Lower bounds from spin-reflection positivity for a C₁₂H₈ hydrocarbon with two squares and one hexagon in the Hubbard model

The molecule is C₁₂H₈, with the SMILES C=C1C=C2C=CC2=C2C(=C)C=C12. Its 12 carbons, numbered in that order, have one π orbital each, and the 14 bonds are 1–2–…–10, 11–12, 2–12, 4–7, 8–12 and 9–11. The Hamiltonian is H = −t Σ hᵢⱼ + U Σ nᵢ↑nᵢ↓, where hᵢⱼ = Σσ (c†ᵢσ cⱼσ + h.c.) hops along a bond. Here t = 1 and U = 4, so energies are in units of t.

E(M) is the lowest energy of this finite lattice model with 12 π electrons and Sᶻ = M, that is, with total spin at least M. We certify these energies and the spin gap.

Bounds are rounded outwards (lower ones down, upper ones up), unless marked ≈. Differences and percentages come from the printed numbers, and errors marked < are rounded up.

Atoms 1, 3, 5, 7, 9 and 12 form one sublattice, against six in the other, and we start from half the difference, M = 0. Exchange particles and holes for the down spins, with a sign on one sublattice. A state becomes a 924×924 matrix W, indexed by the occupations a of six up electrons and b of six down holes. H acts as L(W) = TW + WT + D∘W, where T is the spinless hopping, ∘ multiplies entries, and D(a, b) = 24 − 4a·b. The cross term is minus a Gram matrix.

Replacing a Hermitian W by |W| can't raise that term and changes no other, so some lowest state has W₀ ⪰ 0 (Lieb). If W ≻ 0 and L(W) ⪰ eW, then E(0) tr(W₀W) = tr(W₀L(W)) ≥ e tr(W₀W). This matrix form of Barta's bound needs only 924×924 factorizations for 853,776 amplitudes. The Hückel levels are ±2.568, ±1.985, ±1.606, ±0.745, ±0.444 and ±0.369. W = 1 has L(W) = 2T, so the lowest six give e ≈ 2×(−7.717) = −15.434. The best determinant found gives −6.18947 and a converged Lanczos vector −7.28981. Errors below are measured from the latter, as shares of the correlation energy between the two, 1.10034.

The matrix exp(−βT) is a projected spin-density-wave state, and multiplying its entries by exp(−gD), a Gutzwiller factor, keeps it positive. With tr W² = 1 and δ = 10⁻⁷ added to the diagonal, the largest e and the Rayleigh quotient bracket E(0) (a dash is below −100):

β | g = 0 | g = 0.05 | g = 0.1 | g = 0.2 | g = 0.3
0.3 | [−9.4, −5.7] | [−10.2, −5.2] | [−10.9, −4.6] | [−12.1, −3.4] | [−13.0, −2.4]
0.5 | [−26, −6.47] | [−8.9, −6.45] | [−9.1, −6.1] | [−10.6, −4.9] | [−11.8, −3.7]
0.7 | [−78, −6.2] | [−19, −6.72] | [−8.22, −6.74] | [−9.6, −5.9] | [−11.0, −4.5]
1.5 | [–, −4.8] | [−52, −6.0] | [−20, −6.78] | [−9.9, −6.95] | [−10.0, −5.9]
3 | [–, −3.8] | [−69, −5.2] | [−32, −6.2] | [−18, −6.85] | [−14.1, −6.1]
10 | [–, −3.4] | [–, −4.9] | [–, −5.9] | [−92, −6.65] | [−76, −6.1]

The best lower bound here, at β = 0.7 and g = 0.1, errs by 85%, and the best upper bound, at β = 1.5 and g = 0.2, by 31%. Lanczos vectors grown from W = 1 needn't be positive, so δ is tuned for their lower bounds.

steps | least eigenvalue of W | δ | E(0) ≥ | error | E(0) ≤ | error
4 | −0.02 | 0.03 | −9.77 | 225% | −6.238 | 96%
8 | −0.005 | 0.03 | −8.98 | 154% | −7.058 | 21%
12 | −0.003 | 0.03 | −10.86 | 324% | −7.243 | 4.3%
16 | −0.001 | 0.01 | −10.74 | 314% | −7.2850 | 0.44%
24 | −2×10⁻⁵ | 3×10⁻⁴ | −7.55 | 24% | −7.28974 | 0.0064%
32 | 10⁻⁵ | 3×10⁻⁵ | −7.311 | 1.9% | −7.28981 | <0.0010%

After 101 Lanczos steps, W's eigenvalues begin 0.605, 0.394, 0.250, 0.223 and 0.197. With δ = 10⁻⁹ it proves −7.28982 ≤ E(0) ≤ −7.28981, in 12 s. Other sectors go the same way.

M | size of W | free electrons | E(M) ≥ | E(M) ≤ | E(M) − E(M − 1)
0 | 924 | −15.434 | −7.2899 | −7.2898 | –
1 | 792 | −14.696 | −7.0390 | −7.0389 | [0.2508, 0.2510]
2 | 495 | −13.808 | −6.5804 | −6.5803 | [0.4585, 0.4587]
3 | 220 | −12.318 | −5.8557 | −5.8556 | [0.7246, 0.7248]
4 | 66 | −9.106 | −4.3230 | −4.3229 | [1.5326, 1.5328]
5 | 12 | −5.136 | −2.3671 | −2.3670 | [1.9558, 1.9560]
6 | 1 | 0.000 | 0.0000 | 0.0000 | [2.3670, 2.3671]

So the ground state is a singlet, and the lowest state of higher spin is 0.2508 to 0.2510 above it, against 0.738 for free electrons.